Anharmonic zero-point energy of stibine

In dimensionless normal coordinates q ∈ ℝ⁶, without rotational and Coriolis terms, model stibine (SMILES [SbH3]) by H = Σωᵢ(pᵢ² + qᵢ²)/2 + V₃ + V₄ + 0.3Σqᵢ⁶, with pᵢ = −i∂ᵢ. In cm⁻¹, ω₁ = 1936 (Sb–H stretch), ω₂ = 1936 (Sb–H stretch), ω₃ = 1931 (Sb–H stretch), ω₄ = 842 (bend), ω₅ = 842 (bend) and ω₆ = 810 (bend), and

V₃ = −74q₁³ − 315(q₁²q₃ + q₂²q₃) + 223q₁q₂² − 42q₁q₄q₆ + 42q₂q₅q₆ − 106q₃³ + 39(q₃q₄² + q₃q₅²) + 60q₃q₆²,
V₄ = 12(q₁⁴ + q₂⁴) + 21q₁³q₃ + 23q₁²q₂² + 45(q₁²q₃² + q₂²q₃²) − 14(q₁²q₄² + q₂²q₅²) − 26(q₁²q₅² + q₂²q₄²) − 21(q₁²q₆² + q₂²q₆²) − 64q₁q₂²q₃ + 7.7q₃⁴ − 17(q₃²q₄² + q₃²q₅²) − 20q₃²q₆² + 0.38(q₄⁴ + q₅⁴) + 0.77q₄²q₅² + 0.63(q₄²q₆² + q₅²q₆²) + 0.34q₆⁴.

These are the leading terms, rounded, of a fit to B3LYP/def2-TZVPP gradients (dropping the other terms can break the symmetry), and the sextic wall is added by hand. Bound the lowest eigenvalue E. All claims are about this model, not about experiment.

Bounds, including any figure marked "at least", are rounded outwards (lower ones down, upper ones up), and the threshold for t is rounded up. Widths and percentages come from the printed numbers.

The wall is needed. Without it, the potential along q = t(1, 0, 0, 1, 0, 0) is 1389t² − 74t³ − 1.62t⁴, negative beyond t = 14.3, so a wave packet moved out there has arbitrarily low energy.

The harmonic ground state has energy 4148.5, plus ¾(24 + 7.7 + 0.76 + 0.34) + ¼(23 + 90 − 28 − 52 − 42 − 34 − 20 + 0.77 + 1.26) = 9.3575 from V₄ and 3.375 from the wall. So E ≤ 4161.2325. At second order, V₃'s mean slopes lower this by 0.5²/3872 + 405²/3862 = 42.47, and its three-quantum states by 13.44 (4.27 from q₁²q₃). The result, 4105.32, is no bound.

For polynomials Wᵢ(q), ‖(∂ᵢ + Wᵢ)ψ‖² ≥ 0 says that pᵢ² ≥ ∂ᵢWᵢ − Wᵢ². So E ≥ L if the potential plus Σωᵢ(∂ᵢWᵢ − Wᵢ²)/2 − L is a sum of squares. A semidefinite program finds W and Gram matrices of sizes 27, 23, 17 and 17, which are then made exact and checked. The slack is the distance from L to the best upper bound, 4107.12, relative to the 54.1 by which the harmonic state lies above that.

terms in Wᵢ | coefficients | L | slack | time
linear | 12 | 1771.1 | 4320% | 600 ms
linear, and qᵢ², qᵢ³ | 20 | 3543.7 | 1040% | 500 ms
any quadratic (without qᵢ³) | 46 | 3163.3 | 1740% | 400 ms
cubic in qᵢ and one other mode | 78 | 4061.4 | 85% | 700 ms
any cubic | 134 | 4095.0 | 22% | 800 ms

Ritz's method gives E ≤ 4119.59 with up to 2 quanta (28 states), 4107.23 with up to 4 quanta (210 states) and 4107.12 with up to 6 quanta (924 states). Up to 10 quanta change none of these digits.

The last certificate's largest terms are

W₁ ≈ 0.995q₁ − 0.109q₁q₃ − 0.038q₁² + 0.027q₂²
W₂ ≈ 0.997q₂ − 0.112q₂q₃ + 0.085q₁q₂ + 0.011q₅q₆
W₃ ≈ 0.996q₃ − 0.148 − 0.053q₃² − 0.05q₁²
W₄ ≈ 0.988q₄ + 0.023q₃q₄ − 0.016q₂²q₄ − 0.013q₁q₆
W₅ ≈ 0.987q₅ + 0.023q₃q₅ − 0.018q₁²q₅ + 0.013q₂q₆
W₆ ≈ 0.984q₆ + 0.039q₃q₆ − 0.015q₁²q₆ + 0.014q₂q₅

To first order, −315q₁²q₃ calls for 2·(−315)/5803 = −0.11 as the coefficient of q₁q₃ in W₁; the optimum has −0.11. The dual program is a relaxation: it minimizes the energy over moments of q that obey just these inequalities. The next table gives the fall in L when one Wᵢ alone is kept linear, and uncertified moments for linear W / cubic W / the best Ritz state.

mode | loss | ⟨q⟩ | ⟨q²⟩ | ⟨q⁴⟩
1 (1936) | 160 | 0.046 / −0.0003 / −0.0003 | 1.154 / 0.519 / 0.513 | 31.29 / 0.67 / 0.79
2 (1936) | 280 | 0 | 1.272 / 0.517 / 0.513 | 40.48 / 0.67 / 0.79
3 (1931) | 150 | 0.154 / 0.213 / 0.208 | 1.059 / 0.564 / 0.556 | 29.00 / 0.82 / 0.95
4 (842) | 1.3 | 0 | 1.451 / 0.512 / 0.511 | 50.14 / 0.80 / 0.78
5 (842) | 0.78 | 0 | 1.432 / 0.512 / 0.511 | 48.57 / 0.80 / 0.78
6 (810) | 1.3 | 0 | 1.540 / 0.512 / 0.511 | 56.25 / 0.80 / 0.78

Of the first row's slack, the second row (one-mode terms) removes 76%, and the fourth (those and pairs of modes) 98.0%. For this model of stibine, 4095.0 ≤ E ≤ 4107.12, a width of 0.30% of E. The harmonic value 4148.5 is too high by at least 41, and the second-order one is not excluded. With the wall raised from 0.3, the same methods give [4103, 4115] (width 12) at 0.9 and [4121, 4140] (width 19) at 3.

Gaps and ratios use the printed bounds unless stated. Intermediate decimals and uncertified values are each rounded from full precision. The final lower bound is the row 'any cubic', and needs its whole certificate, not just the terms printed.